Bazley's bounds for two particles on a 3-sphere, with Lorentzian repulsion

Two spin-½ fermions on the surface of a 3-sphere in ℝ⁴ have H = −½(∇₁² + ∇₂²) + V, with V = 3/(0.25 + r²) along the chord r, for unit radius. E is the lowest level of symmetry ¹Fᵉ, whose states are functions of r times (ζ₁z₂ − ζ₂z₁)(ζ₁² − ζ₂²), with ζ = x + iy.

Bounds are rounded outwards (lower ones down, upper ones up). Gaps come from the printed numbers.

Write the state as f(r) times the free state with orbital momenta 1 and 3. On f, H = 9 + K + V, and means ⟨…⟩ have the weight r⁶(4 − r²)^(5/2) on [0, 2]. Here Krᵏ = ¼k(k + 12) rᵏ − k(k + 5) rᵏ⁻², so Kr² = −14 + 7r² and Kr⁴ = −36r² + 16r⁴. ⟨Krᵏ⟩ = 0 gives ⟨r²⟩ = 2, ⟨r⁴⟩ = 9/2, ⟨r⁶⟩ = 11, ⟨r⁸⟩ = 143/5 and ⟨r¹⁰⟩ = 78.

K has eigenfunctions f₀ = 1, f₁ = 1 − (1/2)r² and f₂ = 1 − (8/7)r² + (2/7)r⁴, at 0, 7 and 16, and ⟨f₁²⟩ = ⟨1 − r² + (1/4)r⁴⟩ = 1 − 2 + 9/8 = 1/8 and ⟨f₂²⟩ = ⟨1 − (16/7)r² + (92/49)r⁴ − (32/49)r⁶ + (4/49)r⁸⟩ = 1 − 32/7 + 414/49 − 352/49 + 572/245 = 1/35. If P projects on the first n, Schwarz's inequality gives Bazley's V ≥ P(PV⁻¹P)⁻¹P. K plus this smaller operator is an n × n matrix with all other levels untouched, so its levels are lower bounds. V⁻¹ = (0.25 + r²)/3 needs
⟨f₀|0.25 + r²|f₀⟩ = ⟨1/4 + r²⟩ = 1/4 + 2 = 9/4
⟨f₀|0.25 + r²|f₁⟩ = ⟨1/4 + (7/8)r² − (1/2)r⁴⟩ = 1/4 + 7/4 − 9/4 = −1/4
⟨f₁|0.25 + r²|f₁⟩ = ⟨1/4 + (3/4)r² − (15/16)r⁴ + (1/4)r⁶⟩ = 1/4 + 3/2 − 135/32 + 11/4 = 9/32
⟨f₀|0.25 + r²|f₂⟩ = ⟨1/4 + (5/7)r² − (15/14)r⁴ + (2/7)r⁶⟩ = 1/4 + 10/7 − 135/28 + 22/7 = 0
⟨f₁|0.25 + r²|f₂⟩ = ⟨1/4 + (33/56)r² − (10/7)r⁴ + (23/28)r⁶ − (1/7)r⁸⟩ = 1/4 + 33/28 − 45/7 + 253/28 − 143/35 = −1/20
⟨f₂|0.25 + r²|f₂⟩ = ⟨1/4 + (3/7)r² − (89/49)r⁴ + (12/7)r⁶ − (31/49)r⁸ + (4/49)r¹⁰⟩ = 9/140.
Normalized, V⁻¹ ≈ [[0.7500, −0.2357, 0], [−0.2357, 0.7500, −0.2789], [0, −0.2789, 0.7500]], which is inverted before rounding.
n = 1 gives the level 3/(9/4) ≈ 1.333 < 7, so E − 9 ≥ 1.333.
For n = 2, inverting and adding K gives [[1.4795, 0.4649], [0.4649, 8.4795]], with lowest eigenvalue 4.9795 − √(3.5² + 0.4649²) ≈ 1.449 < 16, so E − 9 ≥ 1.448.
For n = 3, inverting and adding K gives [[1.506, 0.549, 0.204], [0.549, 8.748, 0.650], [0.204, 0.650, 17.575]], with lowest eigenvalue 1.463 < 27, so E − 9 ≥ 1.463.

Rayleigh–Ritz in the same functions gives upper bounds. Here are the bounds on E − 9, with gaps relative to V's shift of this level, about 1.47.
n | lower | upper | gap
1 | 1.333 | 1.515 | 12%
2 | 1.448 | 1.470 | 1.5%
4 | 1.46564 | 1.46651 | 0.059%
8 | 1.4664379 | 1.4664439 | 0.00041%
16 | 1.46644361758 | 1.46644361859 | 6.9×10⁻⁸%
Altogether 10.46644361758 ≤ E ≤ 10.46644361859.